Temple's inequality for the transverse-field Ising model on a graph of five sites and seven bonds

The bonds ⟨ij⟩ are 1–2, 1–3, 1–4, 2–3, 2–4, 3–4, 4–5. With Pauli matrices, H = Σ J ZᵢZⱼ − Σ h Xᵢ. Enclose the lowest eigenvalue E₀ for
  (a) J = 2; h = 1
  (b) J = −2 on 4–5 and 2 elsewhere; h = 1 on site 4 and 2 elsewhere

Bounds on energies and overlaps are rounded outwards (lower ones down, upper ones up). Percentages come from the rounded numbers as printed.

(a) No off-diagonal element is positive, so by Perron–Frobenius some ground state is nonnegative and has every symmetry. Up to the site permutations (1 2 3) and (1 2), and flipping all spins, the amplitudes (with their weights) are ψ₁ on ↑↑↑↑↑ (2), ψ₂ on ↓↑↑↑↑ (6), ψ₃ on ↑↑↑↓↑ (2), ψ₄ on ↑↑↑↑↓ (2), ψ₅ on ↓↓↑↑↑ (6), ψ₆ on ↓↑↑↓↑ (6), ψ₇ on ↓↑↑↑↓ (6), ψ₈ on ↑↑↑↓↓ (2). The weight w counts the configurations that share an amplitude. H is symmetric for the squared norm Σ wψ², and ⟨H⟩ = Σ wψ(Hψ)/Σ wψ². On the amplitudes, H acts as
  (Hψ)₁ = 14ψ₁ − 3ψ₂ − ψ₃ − ψ₄
  (Hψ)₂ = −ψ₁ + 2ψ₂ − 2ψ₅ − ψ₆ − ψ₇
  (Hψ)₃ = −ψ₁ − 2ψ₃ − 3ψ₆ − ψ₈
  (Hψ)₄ = −ψ₁ + 10ψ₄ − 3ψ₇ − ψ₈
  (Hψ)₅ = −2ψ₂ − 2ψ₅ − ψ₆ − ψ₇ − ψ₈
  (Hψ)₆ = −ψ₂ − ψ₃ − ψ₅ − 6ψ₆ − 2ψ₇
  (Hψ)₇ = −ψ₂ − ψ₄ − ψ₅ − 2ψ₆ − 2ψ₇
  (Hψ)₈ = −ψ₃ − ψ₄ − 3ψ₅ + 2ψ₈

Delete row and column 6. What is left maps (1, 2, 2, 1, 4, 3, 3) to (5, −8, −8, −3, −18, −13, −9), so none of its levels is below the smallest entry-by-entry ratio of the second vector to the first (Barta). By interlacing, the second level of these equations is at least β = −9/2. Then ⟨(H − E₀)(H − β)⟩ ≥ 0 gives E₀ ≥ ⟨H⟩ − σ²/(β − ⟨H⟩), for a state of variance σ² with ⟨H⟩ < β (Temple), while E₀ ≤ ⟨H⟩.

ψ = (0, 1, 2, 0, 1, 4, 2, 1) has Hψ = (−5, −6, −17, −7, −11, −32, −14, −3), and
  ⟨ψ|ψ⟩ = 6 + 8 + 6 + 96 + 24 + 2 = 142
  ⟨ψ|Hψ⟩ = −36 − 68 − 66 − 768 − 168 − 6 = −1112
  ⟨Hψ|Hψ⟩ = 50 + 216 + 578 + 98 + 726 + 6144 + 1176 + 18 = 9006
So ⟨H⟩ = −1112/142 = −556/71 ≤ −7.8309 and σ² = 9006/142 − (1112/142)² ≈ 2.0982. In terms of the three sums, Temple's bound is (β⟨ψ|Hψ⟩ − ⟨Hψ|Hψ⟩)/(β⟨ψ|ψ⟩ − ⟨ψ|Hψ⟩), so E₀ ≥ [−(9/2)·(−1112) − 9006]/[−(9/2)·142 + 1112] = −4002/473 ≥ −8.4609.

ψ = (1, 3, 8, 1, 5, 14, 6, 2) has Hψ = (−4, −25, −61, −11, −38, −112, −49, −20), and
  ⟨ψ|ψ⟩ = 2 + 54 + 128 + 2 + 150 + 1176 + 216 + 8 = 1736
  ⟨ψ|Hψ⟩ = −8 − 450 − 976 − 22 − 1140 − 9408 − 1764 − 80 = −13848
  ⟨Hψ|Hψ⟩ = 32 + 3750 + 7442 + 242 + 8664 + 75264 + 14406 + 800 = 110600
So ⟨H⟩ = −13848/1736 = −1731/217 ≤ −7.9769 and σ² = 110600/1736 − (13848/1736)² ≈ 0.0778. Then E₀ ≥ [−(9/2)·(−13848) − 110600]/[−(9/2)·1736 + 13848] ≥ −7.9994. This state's squared overlap with the ground state is at least (β − ⟨H⟩)/(β − E₀) (Eckart), and so by the lower bound at least 0.993.

Hence −7.9994 ≤ E₀ ≤ −7.9769, a gap of 1.1% of the trial energy's depth below the best unsymmetrized configuration (at −6). Numerically (uncertified) E₀ ≈ −7.9839, so the lower bound has 69% of the slack.

(b) Now
  (Hψ)₁ = 10ψ₁ − 6ψ₂ − ψ₃ − 2ψ₄
  (Hψ)₂ = −2ψ₁ − 2ψ₂ − 4ψ₅ − ψ₆ − 2ψ₇
  (Hψ)₃ = −ψ₁ + 2ψ₃ − 6ψ₆ − 2ψ₈
  (Hψ)₄ = −2ψ₁ + 14ψ₄ − 6ψ₇ − ψ₈
  (Hψ)₅ = −4ψ₂ − 6ψ₅ − 2ψ₆ − ψ₇ − 2ψ₈
  (Hψ)₆ = −ψ₂ − 2ψ₃ − 2ψ₅ − 2ψ₆ − 4ψ₇
  (Hψ)₇ = −2ψ₂ − 2ψ₄ − ψ₅ − 4ψ₆ + 2ψ₇
  (Hψ)₈ = −2ψ₃ − ψ₄ − 6ψ₅ − 2ψ₈

Delete row and column 5. What is left maps (1, 2, 3, 1, 3, 2, 2) to (−7, −13, −17, −2, −22, −14, −11), so β = −22/3.

ψ = (1, 2, 1, 0, 4, 2, 1, 3) has Hψ = (−3, −26, −17, −11, −43, −20, −14, −32), and
  ⟨ψ|ψ⟩ = 2 + 24 + 2 + 96 + 24 + 6 + 18 = 172
  ⟨ψ|Hψ⟩ = −6 − 312 − 34 − 1032 − 240 − 84 − 192 = −1900
  ⟨Hψ|Hψ⟩ = 18 + 4056 + 578 + 242 + 11094 + 2400 + 1176 + 2048 = 21612
So ⟨H⟩ = −1900/172 = −475/43 ≤ −11.0465 and σ² = 21612/172 − (1900/172)² ≈ 3.6257. Then E₀ ≥ [−(22/3)·(−1900) − 21612]/[−(22/3)·172 + 1900] = −5759/479 ≥ −12.0230.

ψ = (3, 9, 5, 2, 15, 8, 5, 11) has Hψ = (−33, −102, −63, −19, −169, −85, −59, −124), and
  ⟨ψ|ψ⟩ = 18 + 486 + 50 + 8 + 1350 + 384 + 150 + 242 = 2688
  ⟨ψ|Hψ⟩ = −198 − 5508 − 630 − 76 − 15210 − 4080 − 1770 − 2728 = −30200
  ⟨Hψ|Hψ⟩ = 2178 + 62424 + 7938 + 722 + 171366 + 43350 + 20886 + 30752 = 339616
So ⟨H⟩ = −30200/2688 = −3775/336 ≤ −11.2351 and σ² = 339616/2688 − (30200/2688)² ≈ 0.1173. Then E₀ ≥ [−(22/3)·(−30200) − 339616]/[−(22/3)·2688 + 30200] ≥ −11.2652. This state's squared overlap with the ground state is at least 0.992.

Hence −11.2652 ≤ E₀ ≤ −11.2351, a gap of 0.57% of the trial energy's depth below the best unsymmetrized configuration (at −6). Numerically E₀ ≈ −11.2424, so the lower bound has 76% of the slack.